A two-dimensional exciton on an ionized acceptor in a cavity of radius 0.5: a lower bound from the local energy, built term by term

Particles 1 and 2 move in the xy plane with masses 1 and 5 and charges −1 and 1, around a fixed particle 3 of charge −1. The distances of 1 and 2 from 3 are a and b, and from each other u. Throughout, ∇² stands for Σ∇ᵢ²/mᵢ and ∇f·∇g for Σ∇ᵢf·∇ᵢg/mᵢ, summed over the moving particles. A hard wall confines them to a ≤ 0.5 and b ≤ 0.5. E is the ground-state energy. In units with ħ = 1, in which the Coulomb energy of unit charges at unit distance is 1,
  H = −∇²/2 + V, with V = 1/a − 1/b − 1/u.
A large variational calculation gives E ≈ 1.758 (computed). The task is to prove a lower bound without a basis set.

The configurations are |a − b| ≤ u ≤ a + b, with a ≤ 0.5 and b ≤ 0.5. The cosines of the triangle's angles at 1, 2 and 3 are c₁ = (a² + u² − b²)/(2au), c₂ = (b² + u² − a²)/(2bu) and c = (a² + b² − u²)/(2ab). The lowest state is unique and has no nodes, so it is a function of a, b and u. With Δ = ∇²,
  |∇a|² = 1, |∇b|² = 1/5, |∇u|² = 6/5, ∇a·∇b = 0, ∇a·∇u = c₁, ∇b·∇u = c₂/5, Δa = 1/a, Δb = 1/(5b), Δu = 6/(5u).

The local energy of φ = exp(−S) is
  W = Hφ/φ = V + ΔS/2 − |∇S|²/2.
For any state ψ of this form, integration by parts gives ⟨ψ|H − W|ψ⟩ = ∫|∇ψ − ψ∇φ/φ|²/2 ≥ 0, so E ≥ inf W (Barta's inequality). Here S must be finite inside the region. It may have cusps, but no kink across a surface, which would add a delta function to W. W is concave in the coefficients of S, so optimizing them is a convex problem with one constraint for each configuration, and only a few constraints are active. Adding a multiple of f to S changes W at the rate Δf/2 − ∇S·∇f. It can raise the best bound by at most its coefficient times the sum of these rates, weighted by the active constraints' Lagrange multipliers. Limits are for ε → 0⁺. Where W diverges, the constraint is that its leading coefficient is not negative, and the rates are those of that coefficient. The rates use the printed coefficients. Multipliers and optimized values are only computed. The multipliers add up to 1, apart from those where W diverges, and negligible ones are left out. “Proved” means that W ≥ the bound, with its denominators cleared, was verified rigorously for all configurations by Bernstein subdivision. Proved bounds are rounded down, and the gaps and their percentages come from the bounds and E as printed.

Start with S = αa + βb + γu + δ ln(0.25 − a²) + η ln(0.25 − b²), for which
  W = (α + 2)/(2a) + (β − 10)/(10b) + (3γ − 5)/(5u) − 3γ²/5 − 2δ/(0.25 − a²) − 2δa²/(0.25 − a²)² − 2η/(5(0.25 − b²)) − 2ηb²/(5(0.25 − b²)²) − (α − 2δa/(0.25 − a²))²/2 − (β − 2ηb/(0.25 − b²))²/10 − γc₁(α − 2δa/(0.25 − a²)) − γc₂(β − 2ηb/(0.25 − b²))/5.
With η = 0, δ = −1, γ = 1.67, β = 10 and α = −1, E ≥ −3.2 is proved, which leaves a gap of 5.0 to the computed E.
At the optimum, the active constraints are:
  (1) a = 0.201, b = 0.197, u = 0.398 (in line on opposite sides of 3): multiplier 0.93
  (2) a = 0.204, b = 0.004, u = 0.208 (in line on opposite sides of 3): multiplier 0.07
  (3) a = 0.2 − ε, b = 0.5 − ε, u = 0.3 (particle 2 at the wall, in line on the same side of 3): ε²W → −η²/10 − η/10, multiplier 18
  (4) a = 0.5 − ε, b = 0.2 − ε, u = 0.3 (particle 1 at the wall, in line on the same side of 3): ε²W → −δ²/2 − δ/2, multiplier 13
  (5) a = 0.1, b = 0.1, u = ε (particles 1 and 2 together): εW → 3γ/5 − 1, multiplier 5.3
Constraint (1) lies on a = b + ℓ, u = 2b + ℓ for some ℓ, where
  W = (β − 10)/(10b) − 8δ/((1 + 2b + 2ℓ)(1 − 2b − 2ℓ)) − 32δ(b + ℓ)²/((1 + 2b + 2ℓ)²(1 − 2b − 2ℓ)²) − 8η/(5(1 − 4b²)) − 32ηb²/(5(1 − 4b²)²) + (3γ − 5)/(5(2b + ℓ)) + (α + 2)/(2(b + ℓ)) − (α + γ − 8δ(b + ℓ)/((1 + 2b + 2ℓ)(1 − 2b − 2ℓ)))²/2 − (β + γ − 8ηb/(1 − 4b²))²/10.

Each new term comes from a scan of simple ones, with constants sized from the variational wave function. Every candidate in turn is added, with all the coefficients roughly optimized, and one is picked by how much of the gap it closes, with a penalty for a long Δf. The other candidates shown are sampled afterwards, favouring those that gain, but leaving out any that beat it or nearly tie. Pairs of the candidates shown are tried too, though some may be skipped. A pair is kept only if it looks clearly better than those tried that include the term picked and have no tiny coefficient. The search also tries dropping a term that it added earlier, or changing any constant in it. These tries are reported only when they are adopted.

Round 1. About 200 candidates are tried for a term ζf, including these:
  f = (u − a)²/(0.3 + b)², Δf = −2(u − a)/(a(0.3 + b)²) + 12(u − a)/(5u(0.3 + b)²) + 2(11 − 10c₁)/(5(0.3 + b)²) − 2(u − a)²/(5b(0.3 + b)³) − 8c₂(u − a)/(5(0.3 + b)³) + 6(u − a)²/(5(0.3 + b)⁴).
  f = u²/(0.1 + a + b), Δf = 24/(5(0.1 + a + b)) − u²/(a(0.1 + a + b)²) − u²/(5b(0.1 + a + b)²) − 4u(5c₁ + c₂)/(5(0.1 + a + b)²) + 12u²/(5(0.1 + a + b)³).
  f = a²/(0.5 + a), Δf = 4/(0.5 + a) − 5a/(0.5 + a)² + 2a²/(0.5 + a)³.
  f = au/(2 + a + b + u), Δf = 6a/(5u(2 + a + b + u)) + u/(a(2 + a + b + u)) + 2c₁/(2 + a + b + u) − 2a(9 + 5c₁ + c₂)/(5(2 + a + b + u)²) − au/(5b(2 + a + b + u)²) − u(3 + 2c₁)/(2 + a + b + u)² + 4au(6 + 5c₁ + c₂)/(5(2 + a + b + u)³).
  f = ln(0.1 + b + u), Δf = 1/(5b(0.1 + b + u)) + 6/(5u(0.1 + b + u)) − (7 + 2c₂)/(5(0.1 + b + u)²).
  f = u²/(a + b), Δf = 24/(5(a + b)) − u²/(a(a + b)²) − u²/(5b(a + b)²) − 4u(5c₁ + c₂)/(5(a + b)²) + 12u²/(5(a + b)³).
With all the coefficients optimized again:
  f | rates at (1), (2), (3), (4), (5) | weighted sum | best ζ | bound
  (u − a)²/(0.3 + b)² | −4.2, 1.9, 0, 0, −0.75 | −7.7 | no gain (meaning under about 1% of what is left to gain)
  u²/(0.1 + a + b) | −4.1, −13, 0, 0, 0 | −4.7 | −0.60 | −1.5
  a²/(0.5 + a) | 0.68, 0.63, 0, 0, 0 | 0.68 | 1.8 | −2.1
  au/(2 + a + b + u) | 0.0066, −0.066, 0, 0, 0.027 | 0.14 | no gain
  ln(0.1 + b + u) | −9.4, 57, 0, 0, 3 | 11 | no gain
  u²/(a + b) | −4.9, −27, 0, 0, 0 | −6.4 | −0.57 | −1.0
Keep u²/(a + b), so that S = αa + βb + γu + δ ln(0.25 − a²) + η ln(0.25 − b²) + ζu²/(a + b).
With ζ = −0.57, η = −0.1, δ = −1, γ = 1.8, β = 9.5 and α = −0.3, E ≥ −1.2 is proved, which leaves a gap of 3.0.
At the optimum, the active constraints are:
  (1) a = 0.226, b = 0.037, u = 0.239 (106° apart as seen from 3): multiplier 0.71
  (2) a = 0.12, b = 0.17, u = 0.05 (in line on the same side of 3): multiplier 0.16
  (3) a = 0.21, b = 0.18, u = 0.23 (72° apart as seen from 3): multiplier 0.08
  (4) a = 0.25, b = 0.4, u = 0.54 (110° apart as seen from 3): multiplier 0.05
  (5) a = 0.5 − ε, b = 0.2 − ε, u = 0.3 (particle 1 at the wall, in line on the same side of 3): ε²W → −δ²/2 − δ/2, multiplier 12

Round 2. About 190 candidates are tried for a term κf, including these:
  f = a³, Δf = 9a.
  f = bu/(b + u), Δf = −(2a²bu − 6b⁴ + 4b³u − bu³ − u⁴)/(5bu(b + u)³).
  f = a², Δf = 4.
  f = (a² − b²)², Δf = 72a²/5 − 24b²/5.
  f = b²/(0.2 + a + b + u), Δf = 4/(5(0.2 + a + b + u)) − b²/(a(0.2 + a + b + u)²) − 6b²/(5u(0.2 + a + b + u)²) − b(5 + 4c₂)/(5(0.2 + a + b + u)²) + 4b²(6 + 5c₁ + c₂)/(5(0.2 + a + b + u)³).
With all the coefficients optimized again:
  f | rates at (1), (2), (3), (4), (5) | weighted sum | best κ | bound
  a³ | 0.53, 0.58, 0.59, 0.49, 0 | 0.54 | 1.5 | −0.51
  bu/(b + u) | −0.10, 2.2, −1.3, −1.6, 0 | 0.097 | no gain
  a² | 0.55, 2.2, 0.87, 0.31, 0 | 0.83 | 0.77 | −0.63
  (a² − b²)² | 0.24, 0.0060, 0.23, 0.035, 0 | 0.19 | 1.8 | −0.74
  b²/(0.2 + a + b + u) | 0.33, −2.2, −0.22, −0.35, 0 | −0.15 | no gain
Keep a³, so that S = αa + βb + γu + δ ln(0.25 − a²) + η ln(0.25 − b²) + ζu²/(a + b) + κa³.
With κ = 1.5, ζ = −0.6, η = −0.05, δ = −0.97, γ = 1.84, β = 9.5 and α = −0.35, E ≥ −0.6 is proved, which leaves a gap of 2.4.
At the optimum, the active constraints are:
  (1) a = 0.273, b = 0.044, u = 0.308 (140° apart as seen from 3): multiplier 0.58
  (2) a = 0.107, b = 0.166, u = 0.059 (in line on the same side of 3): multiplier 0.34
  (3) a = 0.446, b = 0.387, u = 0.059 (in line on the same side of 3): multiplier 0.04
  (4) a = 0.077, b = 0.006, u = 0.071 (in line on the same side of 3): multiplier 0.04

Round 3. About 190 candidates are tried for a term νf, including these:
  f = b², Δf = 4/5.
  f = au/(a + u), Δf = (6a⁴ + 4a³u − 10ab²u + 5au³ + 5u⁴)/(5au(a + u)³).
  f = a²/(0.2 + a), Δf = 4/(0.2 + a) − 5a/(0.2 + a)² + 2a²/(0.2 + a)³.
  f = (b − u)³/(0.5 + a)², Δf = 3(b − u)²/(5b(0.5 + a)²) − 18(b − u)²/(5u(0.5 + a)²) + 6(7 − 2c₂)(b − u)/(5(0.5 + a)²) − 2(b − u)³/(a(0.5 + a)³) + 12c₁(b − u)²/(0.5 + a)³ + 6(b − u)³/(0.5 + a)⁴.
With all the coefficients optimized again:
  f | rates at (1), (2), (3), (4) | weighted sum | best ν | bound
  b² | 0.21, −0.34, −0.86, 0.38 | −0.013 | no gain
  au/(a + u) | −1.7, −2.9, −7.5, 3.1 | −2.1 | −0.31 | −0.10
  a²/(0.2 + a) | −1.6, 4.6, −16, 4.3 | 0.17 | no gain
  (b − u)³/(0.5 + a)² | 0.61, −0.27, 6.6, −0.68 | 0.50 | 0.20 | −0.43
Keep au/(a + u), so that S = αa + βb + γu + δ ln(0.25 − a²) + η ln(0.25 − b²) + ζu²/(a + b) + κa³ + νau/(a + u).
With ν = −0.3, κ = 2, ζ = −0.57, η = 0, δ = −0.97, γ = 1.97, β = 9.6 and α = −0.58, E ≥ −0.15 is proved, which leaves a gap of 1.9.
The search went further, but those steps are left out, as each gained little or was not proved.

In all, S = −0.58a + 9.6b + 1.97u − 0.97 ln(0.25 − a²) − 0.57u²/(a + b) + 2a³ − 0.3au/(a + u)
gives E ≥ −0.15. The gap is 38% of the first one. Optimized, all the terms give −0.10, and leaving out one that was added earlier would give:
  without u²/(a + b): −1.8
  without a³: −0.9